Electrons at fillings 1/7, 1/3 and 3/7 of the n = 3 Landau level, in a square quantum well

Spin-polarized electrons on the infinite plane are confined to the n = 3 Landau level, with ν particles per flux quantum. Lengths are in magnetic lengths ℓ, and energies in e²/ℓ. The heights z and z′ are averaged over the lowest subband of a well of width 1.5, with density ∝ sin²(πz/1.5). The pair potential is v(r) = ⟨1/√(r² + (z − z′)²)⟩, with transform v̂(k) = (2π/k)⟨exp(−k|z − z′|)⟩. The level's form factor is F = 1 − (3/2)x + (3/8)x² − (1/48)x³, with x = k². We bound ε, the least interaction energy per particle less the uniform mean field, in this projected model.

Bounds are rounded outwards: lower ones and their terms down, and upper ones (the trial states' energies) up. Gaps and percentages come from the printed numbers.

The guiding centres Rⱼ have a structure factor s = ⟨|Σⱼ exp(ik·Rⱼ)|²⟩/N ≥ 0, averaged over angles and without the mean density's peak. Write x = k² and [f] = ∫s f exp(−x/2) dx. A particle has on average aₘ = 2ν − 2(−1)ᵐ + [Lₘ] ≥ 0 partners of relative angular momentum m, with Laguerre's Lₘ(x). The statistics make aₘ = 0 for even m. With U = (1 − (3/2)x + (3/8)x² − (1/48)x³)² v̂/(4π), ε = ε₀ + [U]/2, where ε₀ = −½∫U exp(−x/2) dx = −0.27203, rounded down. Since s ≥ 0, any W ≤ U has [W] ≤ [U]. A certificate is a W whose moment the constraints bound from below. Interval arithmetic proves each inequality for all x > 0.

Those are the pair constraints. For three-fermion operators O, ⟨O†O + OO†⟩ ≥ 0 gives matrix conditions on the same unknowns. T2 is for a pair with odd m and a hole with angular momentum j about it, up to some m + j. Its diagonal is aₘ/4 + [ψ] ≥ 1, where ψ = 2(i!/(i + l)!) xˡ Lᵢ⁽ˡ⁾(x)² exp(−x/2), i = min(m, j) and l = |m − j|. T1 is for three particles, up to some total angular momentum, and starts with 3a₁ + a₃ ≥ 16 − 16/(3ν).

ν = 1/7.
W = 0.039L₀ + 0.013L₂ + 0.007L₃ + 0.017L₄ + 0.015L₅ + 0.024L₆ + 0.008L₇ = 0.123 − 0.39x + 0.814x²/2 − 0.985x³/6 + 0.732x⁴/24 − 0.327x⁵/120 + 0.08x⁶/720 − 0.008x⁷/5040 ≤ U

x | 0.5 | 0.9 | 2 | 3.9 | 7 | 9.6 | 15
U | 0.0669 | 0.0015 | 0.1062 | 0.0219 | 0.2894 | 0.5622 | 2.902
W | 0.0111 | 0.0005 | 0.0654 | 0.0208 | 0.2232 | 0.5510 | 0.9708

So [W] = 0.126 − 0.246ν + 0.007a₃ + 0.015a₅ + 0.008a₇, and ε ≥ −0.27203 + 0.04542 = −0.22661.

ν = 1/3.
W = 0.0209L₀ + 0.0137L₂ + 0.0086L₄ + 0.0045L₅ + 0.0172L₆ + 0.0042L₇ = 0.0691 − 0.2169x + 0.4565x²/2 − 0.5704x³/6 + 0.4361x⁴/24 − 0.1959x⁵/120 + 0.0466x⁶/720 − 0.0042x⁷/5040 ≤ U

x | 0.5 | 0.8 | 2 | 4.9 | 7 | 10.9 | 15
U | 0.0669 | 0.0004 | 0.1062 | 0.0052 | 0.2894 | 0.3374 | 2.902
W | 0.0069 | −0.0001 | 0.0303 | 0.0051 | 0.2461 | 0.3370 | 2.384

So [W] = 0.1034 − 0.1382ν + 0.0045a₅ + 0.0042a₇, and ε ≥ −0.27203 + 0.02866 = −0.24337.

ν = 3/7. Use T2 for m = 5 and j = 4, with ψ = (2/5)x(5 − 10x + 5x² − (5/6)x³ + (1/24)x⁴)² exp(−x/2). The optimum with pair constraints alone violates it, with a₅/4 + [ψ] = 0.584.
W = 0.0194L₀ + 0.01196L₂ + 0.00785L₄ + 0.005L₅ + 0.0165L₆ + 0.00305L₇ + 0.00584ψ = 0.06376 − 0.20067x + 0.42061x²/2 − 0.51815x³/6 + 0.3871x⁴/24 − 0.16805x⁵/120 + 0.03785x⁶/720 − 0.00305x⁷/5040 + 0.00584ψ ≤ U

x | 0.5 | 0.8 | 2 | 4.6 | 7 | 10.3 | 15
U | 0.0669 | 0.0004 | 0.1062 | 7×10⁻⁶ | 0.2894 | 0.4711 | 2.902
W | 0.0074 | −0.0002 | 0.0310 | −0.00002 | 0.2354 | 0.4703 | 2.898

So [W] = 0.10116 − 0.12752ν + 0.00354a₅ + 0.00305a₇ + 0.00584(a₅/4 + [ψ] − 1), and ε ≥ −0.27203 + 0.02325 = −0.24878.

Upper bounds come from Hartree–Fock states. Uniform occupation gives νε₀, and each density wave adds its direct energy less its exchange.

State | ν = 1/7 | ν = 1/3 | ν = 3/7
uniform occupation | −0.0388 | −0.0906 | −0.1165
stripes | −0.1747 (period 7.2) | −0.2135 (period 7.1) | −0.2246 (period 7.2)
triangular Wigner crystal | −0.1965 | −0.1947 | −0.2107
triangular crystal of 2-particle bubbles | −0.1822 | −0.2089 | −0.2089
triangular crystal of 3-particle bubbles | −0.1331 | −0.2209 | −0.2223
triangular crystal of 4-particle bubbles | – | −0.2143 | −0.2262
triangular crystal of 5-particle bubbles | – | −0.1962 | −0.2214

Optimized lower bounds follow, first from the pair constraints up to a given m, and last with one group of them left out.

Constraints | ν = 1/7 | ν = 1/3 | ν = 3/7 | Time
s ≥ 0 alone | −0.2721 | −0.2721 | −0.2721 | –
m ≤ 1 | −0.2721 | −0.2721 | −0.2721 | 0.07 s
m ≤ 3 | −0.2721 | −0.2721 | −0.2721 | 0.1 s
m ≤ 5 | −0.2721 | −0.2721 | −0.2721 | 0.08 s
m ≤ 7 | −0.2243 | −0.2433 | −0.2497 | 0.1 s
m ≤ 11 | −0.2120 | −0.2418 | −0.2493 | 0.2 s
m ≤ 15 | −0.2119 | −0.2417 | −0.2493 | 0.2 s
m ≤ 19 | −0.2119 | −0.2417 | −0.2493 | 0.2 s
pairs and T1 to 15 | −0.2119 | −0.2417 | −0.2431 | 0.2 s
pairs and T2 to 4 | −0.2119 | −0.2412 | −0.2493 | 0.2 s
pairs and T2 to 10 | −0.2118 | −0.2364 | −0.2420 | 0.4 s
pairs and T1 to 15 and T2 to 16 | −0.2116 | −0.2351 | −0.2403 | 1.5 s
m ≤ 19 without the statistics' zeros | −0.2119 | −0.2420 | −0.2493 | –
m ≤ 19 without aₘ ≥ 0 | −0.2406 | −0.2476 | −0.2511 | –

With gaps relative to the best trial state's gain over uniform occupation:
At ν = 1/7, −0.2116 ≤ ε ≤ −0.1965 (9.6%); T1 and T2 close 1.9% of the gap that pairs leave.
At ν = 1/3, −0.2351 ≤ ε ≤ −0.2209 (11%); T1 and T2 close 32% of the gap that pairs leave.
At ν = 3/7, −0.2403 ≤ ε ≤ −0.2262 (13%); T1 and T2 close 39% of the gap that pairs leave.

The first amplitudes at the relaxations' optima are uncertified, and 0 means under 0.0005.

m | 1 | 3 | 5 | 7
pseudopotential Vₘ | 0.319 | 0.281 | 0.256 | 0.220
ν = 1/7: aₘ with pair constraints | 0.06 | 0 | 0 | 0
with T1 and T2 | 0.09 | 0 | 0 | 0
in the best trial state | 0.0006 | 0.01 | 0.10 | 0.39
ν = 1/3: aₘ with pair constraints | 2.01 | 0 | 0 | 0
with T1 and T2 | 1.56 | 0.59 | 0.17 | 0
in the best trial state | 1.51 | 0.60 | 0.45 | 0.94
ν = 3/7: aₘ with pair constraints | 2.00 | 1.32 | 0 | 0
with T1 and T2 | 1.89 | 1.08 | 0.77 | 0.56
in the best trial state | 1.84 | 1.15 | 1.10 | 1.25